Weighted cluster bounds for the extended Hubbard model on a two-dimensional net with 12-rings and five sites per cell at n = 1

Spin-½ electrons move on an infinite two-dimensional lattice with sites A, B, C, D and E in each cell. Each cell's bonds, with the far end's cell offset in brackets, are of two types:
  α: A–B, B–E, B–D(0,1), B–C(1,1)
  β: A–D, C–E
Coordination numbers are 2 for A, C, D and E, and 4 for B.

  H = Σ_bonds [−t T_ij + V q_i q_j] + Σ_sites (U/2) q_i²,

with T_ij = Σ_σ (c†_iσ c_jσ + h.c.) and q_i = n_i − 1. Here t = 1, V = 1.5 and U = 2. There is n = 1 electron per site, and e is the ground-state energy per site. How well do clusters of 2 to 8 sites bound e from below?

Bounds are rounded outwards (lower ones down, upper ones up), and levels are rounded down unless marked “about”. Unless stated otherwise, gaps and percentages come from the printed numbers.

Single bonds. Sharing each site's terms equally among its bonds writes H as a sum of two-site operators h.
  α, 4 per cell (1 = A, 2 = B): h = −T_12 + 1.5 q_1 q_2 + 0.5 q_1² + 0.25 q_2². Its covalent and even ionic singlets form [[0, −2], [−2, −0.75]]. With N = 0 to 4 electrons the lowest levels are 2.25, 0.375 − 0.125√65 ≥ −0.6328, −0.375 − 0.125√265 ≥ −2.4099, 0.375 − 0.125√65 ≥ −0.6328 and 2.25.
  β, 2 per cell (1 = A, 2 = D): h = −T_12 + 1.5 q_1 q_2 + 0.5(q_1² + q_2²). Its covalent and even ionic singlets form [[0, −2], [−2, −0.5]]. The levels are 2.5, −0.5, −0.25 − 0.25√65 ≥ −2.2656, −0.5 and 2.5.
The minima add, so e ≥ [4 × (−2.4099) + 2 × (−2.2656)]/5 ≥ −2.8342.

Upper bounds come from trial states. Uncorrelated sites, filled at random so as to minimize just the on-site terms, have energy 0. A Hartree–Fock state in a doubled cell (densities that differ by up to 1.52 on equivalent sites) gives e ≤ −1.3472. Separate strips holding 17/18 of the bonds, in matrix-product states of bond dimension 50, give e ≤ −1.2719. A gap is the distance from a lower bound to −1.3472, relative to the energy 1.3472 gained over the uncorrelated sites.

Anderson's clusters. Averaging a ground state over the lattice's symmetries keeps its energy and gives equivalent terms equal means. The equivalent sites are A ~ C ~ D ~ E. So if a cluster operator h has the same total coefficient, for each type of term, as one cell of H, then 5e = ⟨h⟩, which is at least the lowest level λ of h over all sectors of particle number and Sᶻ. Particle–hole symmetry makes a chemical potential unnecessary. A cluster's means refer to the lowest state of h, or to a mixture if there are several. The table gives the lower bound on e when each total is shared equally, and when the shares are optimized. Sites are named by position, so B10 is site B of cell (1,0).
row | sites | shape | bonds | largest sector | equal weights | optimized | gap | seconds
(a) | A00 B00 D00 | path | 1α 1β | 9 | −2.0334 | −1.9190 | 42% | <0.1
(b) | A00 B00 C00 E00 | path | 2α 1β | 36 | −1.9155 | −1.7620 | 31% | <0.1
(c) | B00 A01 B01 D01 | path | 2α 1β | 36 | −1.9189 | −1.9189 | 42% | <0.1
(d) | A00 B00 C00 E00 D01 | tree | 3α 1β | 100 | −1.7258 | −1.5949 | 18% | 0.1
(e) | A00 B00 C00 D00 E00 | path | 2α 2β | 100 | −1.6497 | −1.6261 | 21% | <0.1
(f) | A00 B00 C00 E00 D01 C11 | tree | 4α 1β | 400 | −1.6337 | −1.5024 | 12% | 0.3
(g) | A00 B00 C00 D00 E00 D01 C11 | tree | 4α 2β | 1225 | −1.5344 | −1.4714 | 9.2% | 0.7
(h) | A00 B00 C00 D00 E00 A01 D01 C11 | tree | 4α 3β | 4900 | −1.4967 | −1.4479 | 7.5% | 7
Optimized, (g) with 7 sites beats every equal-weight row.

Number the sites as listed, from 1. Row (a) has bonds α 12, β 13. Its optimized weights round to
  h = −4 T_12 − 2 T_13 + 3.17 q_1² + 0.83 q_3² + q_2² + 6 q_1 q_2 + 3 q_1 q_3.
With 0, 1, 2, … electrons the lowest levels are about 14.00, −0.64, −9.594, −9.595, −9.594, −0.64, 14.00. The proved minimum gives e ≥ −9.5951/5 ≥ −1.9191. A separate certificate, not shown, has less rounded coefficients, and its own minimum over all particle numbers gives −1.9190.

Row (d) has bonds α 12 24 25, β 34. Its optimized weights round to
  h = −1.73(T_12 + T_25)/2 − 2.27 T_24 − 2 T_34 + 0.85(q_1² + q_5²)/2 + 1.43 q_3² + 1.72 q_4² + q_2² + 2.27(q_1 q_2 + q_2 q_5)/2 + 3.73 q_2 q_4 + 3 q_3 q_4.
The levels are about 14.00, 3.40, −4.08, −6.49, −7.975, −7.974, −7.975, −6.49, −4.08, 3.40, 14.00. The proved minimum gives e ≥ −7.9750/5 = −1.5950. A separate certificate with less rounded coefficients gives −1.5949.

Row (f) has bonds α 12 24 25 26, β 34. Its optimized weights round to
  h = −2.21(T_12 + T_25 + T_26)/3 − 1.79 T_24 − 2 T_34 + 0.81(q_1² + q_5² + q_6²)/3 + 1.48 q_3² + 1.71 q_4² + q_2² + 2.06(q_1 q_2 + q_2 q_5 + q_2 q_6)/3 + 3.94 q_2 q_4 + 3 q_3 q_4.
The levels are about 14.00, 3.66, −3.48, −5.86, −7.512, −7.44, −7.512, −7.44, −7.512, −5.86, −3.48, 3.66, 14.00. The proved minimum gives e ≥ −7.5120/5 = −1.5024.

Row (g) has bonds α 12 25 26 27, β 14 35. In its certificate, h is the sum over rows of the coefficient times the average of the operators.
operators | equal share | mean at equal shares (uncertified) | optimized coefficient, rounded
T_ij on α bonds, total −4:
  T_12, T_25 | 1/2 | 0.57 | −2.67
  T_26, T_27 | 1/2 | 1.19 | −1.33
q_i² on A, C, D and E, total 4:
  q_1², q_5² | 1/3 | 0.57 | 1.83
  q_3², q_4² | 1/3 | 0.57 | 1.6
  q_6², q_7² | 1/3 | 0.34 | 0.57
q_i q_j on α bonds, total 6:
  q_1 q_2, q_2 q_5 | 1/2 | −0.22 | 4.56
  q_2 q_6, q_2 q_7 | 1/2 | −0.25 | 1.44
The terms that leave no choice add −2(T_14 + T_35)/2 + q_2² + 3(q_1 q_4 + q_3 q_5)/2.
The levels are about 14.00, 5.81, −0.46, −3.30, −5.59, −6.60, −7.357, −7.356, −7.357, −6.60, −5.59, −3.30, −0.46, 5.81, 14.00. The proved minimum gives e ≥ −7.3573/5 ≥ −1.4715. A separate certificate with less rounded coefficients gives −1.4714. Equal weights let ⟨T_26⟩ exceed ⟨T_12⟩ by 0.62, and the optimum brings both to about 0.84.

Reweighting (g) gains 0.0630, or 34% of its gap at equal weights. By the unrounded bounds of separate runs, reweighting only T_ij gives 68% of that gain, only q_i² gives 2% and only q_i q_j gives 2%. Reweighting all but T_ij gives 60%, all but q_i² gives 87% and all but q_i q_j gives 81%.

The gap 0.1242 of (g) splits among the terms of H by the difference of their uncertified means:
term | coefficient per site | mean in the bound | in the best trial state | part of the gap
T_ij on α bonds | −0.8 | 0.8361 | 0.6198 | 0.173
T_ij on β bonds | −0.4 | 1.5699 | 1.2306 | 0.136
q_i² on A, C, D and E | 0.8 | 0.6094 | 0.7505 | 0.113
q_i² on B | 0.2 | 0.6526 | 0.7888 | 0.027
q_i q_j on α bonds | 1.2 | −0.3934 | −0.5860 | −0.231
q_i q_j on β bonds | 0.6 | −0.5341 | −0.6903 | −0.094

Result: −1.4479 ≤ e ≤ −1.3472, a gap of 7.5%. The lower bound comes from row (h), by a separate certificate that is not shown.